Consistent marginals for the spin-½ XXZ J₁–J₂ chain with a Dzyaloshinskii–Moriya term

Each site n ∈ ℤ has a spin Sₙ of length ½ (ħ = 1), and

H = Σₙ [SˣₙSˣₙ₊₁ + SʸₙSʸₙ₊₁ + 0.5 (SᶻₙSᶻₙ₊₁ + SᶻₙSᶻₙ₊₂) + SˣₙSˣₙ₊₂ + SʸₙSʸₙ₊₂ + 0.25 (SᶻₙSˣₙ₊₁ − SˣₙSᶻₙ₊₁)].

Bound the ground-state energy per site, e, by requiring a cluster's density matrix to look translation invariant.

Gaps and percentages come from the printed, rounded numbers, unless stated otherwise.

On S₁…S₅, sharing each term equally among its copies gives

K = (1/4) (Sˣ₁Sˣ₂ + Sʸ₁Sʸ₂ + Sˣ₂Sˣ₃ + Sʸ₂Sʸ₃ + Sˣ₃Sˣ₄ + Sʸ₃Sʸ₄ + Sˣ₄Sˣ₅ + Sʸ₄Sʸ₅) + (1/8) (Sᶻ₁Sᶻ₂ + Sᶻ₂Sᶻ₃ + Sᶻ₃Sᶻ₄ + Sᶻ₄Sᶻ₅) + (1/3) (Sˣ₁Sˣ₃ + Sʸ₁Sʸ₃ + Sˣ₂Sˣ₄ + Sʸ₂Sʸ₄ + Sˣ₃Sˣ₅ + Sʸ₃Sʸ₅) + (1/6) (Sᶻ₁Sᶻ₃ + Sᶻ₂Sᶻ₄ + Sᶻ₃Sᶻ₅) + (1/16) (Sᶻ₁Sˣ₂ − Sˣ₁Sᶻ₂ + Sᶻ₂Sˣ₃ − Sˣ₂Sᶻ₃ + Sᶻ₃Sˣ₄ − Sˣ₃Sᶻ₄ + Sᶻ₄Sˣ₅ − Sˣ₄Sᶻ₅),

whose translates add up to H. The lowest of the 32 levels of K is −0.53632. So e ≥ −0.5364 (bounds are verified and rounded outwards). Averaged over translations, the true state has the same reduced density matrix (marginal) on S₁…S₄ and S₂…S₅, and minimizing ⟨K⟩ under that condition raises the bound to −0.4796. To see what matters, each row below requires one more operator to have the same mean on all its copies in the cluster. Each was picked for its gain and simplicity, from up to 13 tried at that step.

operator | copies' means in the previous optimal density matrix | e ≥ | part of the full gain so far | lost if only this row is dropped (from unrounded values)
SˣₙSˣₙ₊₂ + SʸₙSʸₙ₊₂ | −0.30, −0.42, −0.30 | −0.5181 | 32% | 26%
SˣₙSˣₙ₊₁ + SʸₙSʸₙ₊₁ | −0.13, −0.02, −0.02, −0.13 | −0.5084 | 49% | 7%
SᶻₙSᶻₙ₊₂ | −0.12, −0.20, −0.12 | −0.4971 | 69% | 24%
SᶻₙSˣₙ₊₁ − SˣₙSᶻₙ₊₁ | −0.254, −0.185, −0.185, −0.254 | −0.48481 | 91% | 22%
SᶻₙSᶻₙ₊₁ | −0.053, −0.025, −0.025, −0.053 | −0.48341 | 93% | 2%

The multipliers of these conditions add terms that cancel between translates. Rounded, they give the certificate

K′ = 0.2 (Sˣ₁Sˣ₂ + Sʸ₁Sʸ₂) + 0.3 (Sˣ₂Sˣ₃ + Sʸ₂Sʸ₃) + 0.3 (Sˣ₃Sˣ₄ + Sʸ₃Sʸ₄) + 0.2 (Sˣ₄Sˣ₅ + Sʸ₄Sʸ₅) + 0.08 Sᶻ₁Sᶻ₂ + 0.17 Sᶻ₂Sᶻ₃ + 0.17 Sᶻ₃Sᶻ₄ + 0.08 Sᶻ₄Sᶻ₅ + 0.48 (Sˣ₁Sˣ₃ + Sʸ₁Sʸ₃) + 0.04 (Sˣ₂Sˣ₄ + Sʸ₂Sʸ₄) + 0.48 (Sˣ₃Sˣ₅ + Sʸ₃Sʸ₅) + 0.28 Sᶻ₁Sᶻ₃ − 0.06 Sᶻ₂Sᶻ₄ + 0.28 Sᶻ₃Sᶻ₅ − 0.08 (Sᶻ₁Sˣ₂ − Sˣ₁Sᶻ₂) + 0.205 (Sᶻ₂Sˣ₃ − Sˣ₂Sᶻ₃) + 0.205 (Sᶻ₃Sˣ₄ − Sˣ₃Sᶻ₄) − 0.08 (Sᶻ₄Sˣ₅ − Sˣ₄Sᶻ₅).

The lowest of the 32 levels of K′ is −0.4851. So e ≥ −0.4851. The last row's −0.48341 uses the multipliers before rounding, and the full −0.4796 uses all the conditions, in separate certificates.

Matrix-product states of bond dimension χ give e ≤ −0.367 (χ = 2), −0.421 (χ = 4), −0.438 (χ = 8) and −0.440 (χ = 16 to 32). The best product state found has −0.295, so the correlation energy is about 0.145. The table's three lower bounds impose no condition, equal means for the terms of H, and equal marginals. The gap from the third to −0.440 is given relative to the correlation energy.

cluster | states | no condition | terms of H | marginals | gap | time
S₁S₂S₃ | 8 | −0.640 | −0.640 | −0.640 | 138% | 0.02 s
S₁…S₄ | 16 | −0.673 | −0.640 | −0.640 | 138% | 0.02 s
S₁…S₅ | 32 | −0.5364 | −0.48341 | −0.4796 | 27% | 0.04 s
S₁…S₆ | 64 | −0.546 | −0.479 | −0.474 | 23% | 0.2 s
S₁…S₇ | 128 | −0.496 | −0.468 | −0.463 | 16% | 3 s

Hence −0.463 ≤ e ≤ −0.440. The lower bound comes from the marginals on S₁…S₇, by a separate certificate that is not printed. On S₁…S₇, operators outside H close 18% of the gap left at −0.468.

uncertified mean | optimum on 5 spins | on 7 | trial state
SˣₙSˣₙ₊₁ + SʸₙSʸₙ₊₁ | −0.079 | −0.064 | −0.082
SᶻₙSᶻₙ₊₁ | −0.033 | −0.028 | −0.036
SˣₙSˣₙ₊₂ + SʸₙSʸₙ₊₂ | −0.267 | −0.266 | −0.234
SᶻₙSᶻₙ₊₂ | −0.134 | −0.137 | −0.113
SᶻₙSˣₙ₊₁ − SˣₙSᶻₙ₊₁ | −0.199 | −0.200 | −0.201

The optimum has entropy 1.64 bits on S₁…S₅ but 1.93 on S₁…S₄, a drop that no translation-invariant state can have. On S₁…S₇ the drop is 0.66 bits.

With coefficient g on O = SᶻₙSˣₙ₊₁ − SˣₙSᶻₙ₊₁, equal marginals within S₁…S₆ and freshly optimized trial states with χ ≤ 16 give:

g | e ≥ | e ≤ | product state | gap | ⟨O⟩ at the optimum | in the trial state
0.125 | −0.455 | −0.418 | −0.285 | 28% | −0.107 | −0.141
0.25 | −0.474 | −0.440 | −0.295 | 23% | −0.184 | −0.202
0.375 | −0.500 | −0.467 | −0.313 | 21% | −0.261 | −0.233
0.5 | −0.534 | −0.498 | −0.339 | 23% | −0.276 | −0.252
0.75 | −0.605 | −0.564 | −0.399 | 25% | −0.293 | −0.275